Twelve spin-½ bosons on Haldane's sphere at 2l = 5 with gate-screened repulsion, total spin 0

N = 12 spin-½ bosons share the 6 orbitals of one Landau level on a sphere, a finite shell with l = 5/2. That is one flux quantum below the value 2l = (1/2) N of the bosonic integer Hall ν = 2 state. With n_m the number of pairs of angular momentum 2l − m (spin triplets for even m, singlets otherwise), and Haldane's pseudopotentials V_m as coefficients,
H = 0.6387 n₀ + 0.1946 n₁ + 0.1119 n₂ + 0.081 n₃ + 0.0673 n₄ + 0.0618 n₅.
These are the rounded values for 1/r − 1/√(r² + 4) (in units of e²/εℓ) in the n = 0 Landau level, with r the chord in magnetic lengths ℓ and radius √(5/2). There is no neutralizing background. Bound the lowest energy E with total spin S = 0.

Bounds are rounded outwards (lower ones down, upper ones up), and the certificate's constant down. Gaps come from the printed numbers.

The 6 numbers n_m ≥ 0 sum to 66, of which S(S + 1)/2 + 3N(N − 2)/8 = 45 are triplets. Spread evenly over the pair states they give 20.27, the mean energy of all 13,860 states with S = S_z = 0. The best S = 0 vector in 10,762 occupation states (0.8 s) gives E ≤ 15.66. Gaps to the upper bound are given as shares of the 4.61 gained below that mean.

Minimizing ⟨H⟩ over mean n_m, under conditions that every state obeys, bounds E from below. The rank-k density multipole has the square G_k = 12 + 2 Σ R_k(m) n_m ≥ 0, where the 6j symbol in R_k(m) = 6(−1)^m{5/2 5/2 5−m; 5/2 5/2 k} makes it a polynomial in x = (5 − m)(6 − m)/17.5 − 1: R₁ = x, R₂ = (105 x² + 6 x − 35)/64. The spin density gives G′_k = 36 + 2 (Σ_triplet − 3 Σ_singlet) R_k n_m ≥ 0.
With G₁ alone, the minimum 11.75 has n₀ = 5, n₁ = 21 and n₂ = 40, where R₁ ≈ 0.714, 0.143, −0.314 and G₁ = 0.
With G₁ and G₂ alone, the minimum 14.94 has n₀ = 85/7, n₁ = 21, n₂ = 20 and n₄ = 90/7, where R₂ ≈ 0.357, −0.500, −0.414, 0.657 and G₁ = G₂ = 0.
Each row gives the bound, and the multipole that its minimum violates most (relative to its constant term), both from unrounded n_m.
conditions | E ≥ | gap | worst multipole | time
G_k, k ≤ 1 | 11.75 | 85% | G₂ = −39 | <1 ms
G_k, k ≤ 2 | 14.94 | 16% | all ≥ 0 | <1 ms
all G_k, G′_k | 14.94 | 16% | all ≥ 0 | 2 ms
Onsager's choice, subtracting the potential's own multipole expansion, gives 14.66 (gap 22%).

A rounded certificate for the full linear program subtracts
0.1872 G₁ + 0.0827 G₂ + 0.0069 G′₁ + 0.0727 (triplets − 45)
from H, leaving the constant −0.2157 and pair energies ≥ 0.2294. So E ≥ 66·0.2294 − 0.2157 ≥ 14.92. The best trial state's excess of 0.74 over that sits, by unrounded values, in G₂ (41%), G′₁ (37%) and n₃ (19%), with the other 3% in smaller terms. The unrounded certificate, which isn't printed, proves the stronger 14.94.

In all, 14.94 ≤ E ≤ 15.66, with the lower bound from the unrounded certificate.

The mean n_m at each optimum, and the structure factor from all the unrounded n_m (uncertified):
m | x | spread evenly | linear program | best trial
0 | 0.71 | 23.57 | 12.14 | 14.26
1 | 0.14 | 12.60 | 21.00 | 15.96
2 | −0.31 | 15.00 | 20.00 | 22.56
3 | −0.66 | 7.00 | 0 | 2.63
4 | −0.89 | 6.43 | 12.86 | 8.18
5 | −1.00 | 1.40 | 0 | 2.41
G_k/12 for k = 1, …, 5, linear program: 0, 0, 0.24, 1.67, 2.85.
Best trial: 0.00, 0.30, 0.85, 2.30, 1.81.

The same conditions, spin by spin:
S | E ≥ | E ≤
0 | 14.94 | 15.66
1 | 15.02 | 15.79
2 | 15.18 | 15.93
3 | 15.42 | 16.09
4 | 15.75 | 16.43
5 | 16.15 | 16.80
6 | 16.63 | 17.46
The ground state must have S ≤ 3. A Zeeman term −B S_z forces S = 6 when B > 1.31, and can't when 0 ≤ B < 0.18.